Diffusion coefficient of a lattice gas whose particles have two internal states

Each site of an infinite chain is empty (0) or holds one particle, in state X or Y. Strings of adjacent sites change at these rates:
X0 ⇌ 0X: 4 both ways
Y0 ⇌ 0Y: 1 both ways
X0 ⇌ 0Y: 1/4 forward, 3/8 back
0X ⇌ Y0: 1/4 forward, 3/8 back
In equilibrium the sites are independent, and 0, X, Y have probabilities 3/8, 3/8, 1/4. Particles are conserved, so there is no gap: if nothing else is conserved, hydrodynamics predicts that a wave of small wave number k relaxes at the rate Dk². Bound the Green–Kubo coefficient D.

Bounds are rounded outwards (lower ones down, upper ones up). Percentages come from the printed bounds, and the one after “at least” is rounded down.

The density is 5/8, and the particle number's variance per site is χ = 15/64. By the Varadhan–Spohn formula, Dχ is the infimum of ΣPc(d + δG)². The sum is over the forward moves, of probability P, rate c and particle displacement d, and δG is the change in any weighted count G of local patterns. G = 0 gives Dχ ≤ (9/64)(4) + (3/32) + (9/64)(1/4) + (9/64)(1/4) = 93/128, so D ≤ 31/10.

Upper bounds. Let N count a pattern, with * for any site. Scaling one count optimally removes b²/A, where b = ΣPc·d·δG and A = ΣPc·δG². For G = N(XY) − N(YX), the flux Pc splits by (d, δG) as (−1, −1): 45/8192, (−1, 0): 81/4096, (−1, 1): 81/8192, (1, −2): 27/2048, (1, −1): 441/8192, (1, 0): 1527/4096, (1, 1): 1773/8192, (1, 2): 9/256. The distinct gains from a pattern of up to 3 sites that contains no 0, alone or less its mirror image:
G | b | A | D ≤
N(XY) | 207/2048 | 783/4096 | 2.872
N(XXY) | 621/16384 | 0.07323 | 3.017
N(XYY) | 207/8192 | 0.04903 | 3.045
N(XY) − N(YX) | 207/1024 | 981/2048 | 2.737
N(XXY) − N(YXX) | 621/8192 | 0.1601 | 2.947
N(XYY) − N(YYX) | 207/4096 | 0.1041 | 2.996
Together, N(XY) − N(YX) and N(X*Y) − N(Y*X) have A = [[1962,−1098], [−1098,2331]]/4096 and b = (207/1024, 0). The weights −A⁻¹b = (−0.573, −0.270) remove b·A⁻¹b, and give D ≤ 2.606.

Lower bounds. Take other reversible rates a, of either sign, on the same moves, such that forward minus backward rates in a window equal h(window less its last site) − h(window less its first). Then ΣPa·δG = 0 for every G, and Cauchy–Schwarz gives Dχ ≥ (ΣPad)²/Σ(Pa²/c).
With each rule padded to 2 sites, take a = 14 for X0→0X, 13 for Y0→0Y, 2 for X0→0Y, −2 for 0X→Y0. Then h = 16[X] + 16[Y], where brackets test a pattern. So Dχ ≥ (15/4)²/(1743/64), and D ≥ 2.203.
With each rule padded to 4 sites, take a = 57 for 0X00→00X0, 49 for 0X0X→00XX, 49 for 0X0Y→00XY, 49 for XX00→X0X0, 41 for XX0X→X0XX, 41 for XX0Y→X0XY, 49 for YX00→Y0X0, 41 for YX0X→Y0XX, 41 for YX0Y→Y0XY, 34 for 0Y00→00Y0, 36 for 0Y0X→00YX, 36 for 0Y0Y→00YY, 36 for XY00→X0Y0, 38 for XY0X→X0YX, 38 for XY0Y→X0YY, 36 for YY00→Y0Y0, 38 for YY0X→Y0YX, 38 for YY0Y→Y0YY, 6 for 0X00→00Y0, 10 for 0X0X→00YX, 10 for 0X0Y→00YY, 2 for XX00→X0Y0, 6 for XX0X→X0YX, 6 for XX0Y→X0YY, 2 for YX00→Y0Y0, 6 for YX0X→Y0YX, 6 for YX0Y→Y0YY, −6 for 00X0→0Y00, −2 for 00XX→0Y0X, −2 for 00XY→0Y0Y, −10 for X0X0→XY00, −6 for X0XX→XY0X, −6 for X0XY→XY0Y, −10 for Y0X0→YY00, −6 for Y0XX→YY0X, −6 for Y0XY→YY0Y. Then h = 63[*X*] − 12[*XX] − 12[*XY] + 43[*Y*] + 8[*YX] + 8[*YY] + 4[X*X] + 4[X*Y] − 12[XX*] + 8[XXX] + 8[XXY] + 8[XY*] − 12[XYX] − 12[XYY] + 4[Y*X] + 4[Y*Y] − 12[YX*] + 8[YXX] + 8[YXY] + 8[YY*] − 12[YYX] − 12[YYY]. So Dχ ≥ (375/32)²/(32349/128), and D ≥ 2.318.

Optimizing over all patterns, or all such rates, within a window:
sites | independent choices of a | D ≥ | D ≤ | seconds
2 | 2 | 2.203 | 2.737 | <0.01
3 | 4 | 2.203 | 2.597 | 0.01
4 | 13 | 2.319 | 2.535 | 0.1
5 | 35 | 2.324 | 2.507 | 1
6 | 110 | 2.387 | – | 0.9

So 2.387 ≤ D ≤ 2.507, a width of 4.8% of the upper bound. The uncorrelated estimate G = 0 is too high by at least 23%. With the same rates at other densities (a on 5 sites, G on 4):
density | bound from G = 0 | D ≥ | D ≤
5/32 | 3.100 | 2.742 | 2.908
5/14 | 3.100 | 2.497 | 2.719
5/6 | 3.100 | 2.246 | 2.428
15/16 | 3.100 | 2.218 | 2.383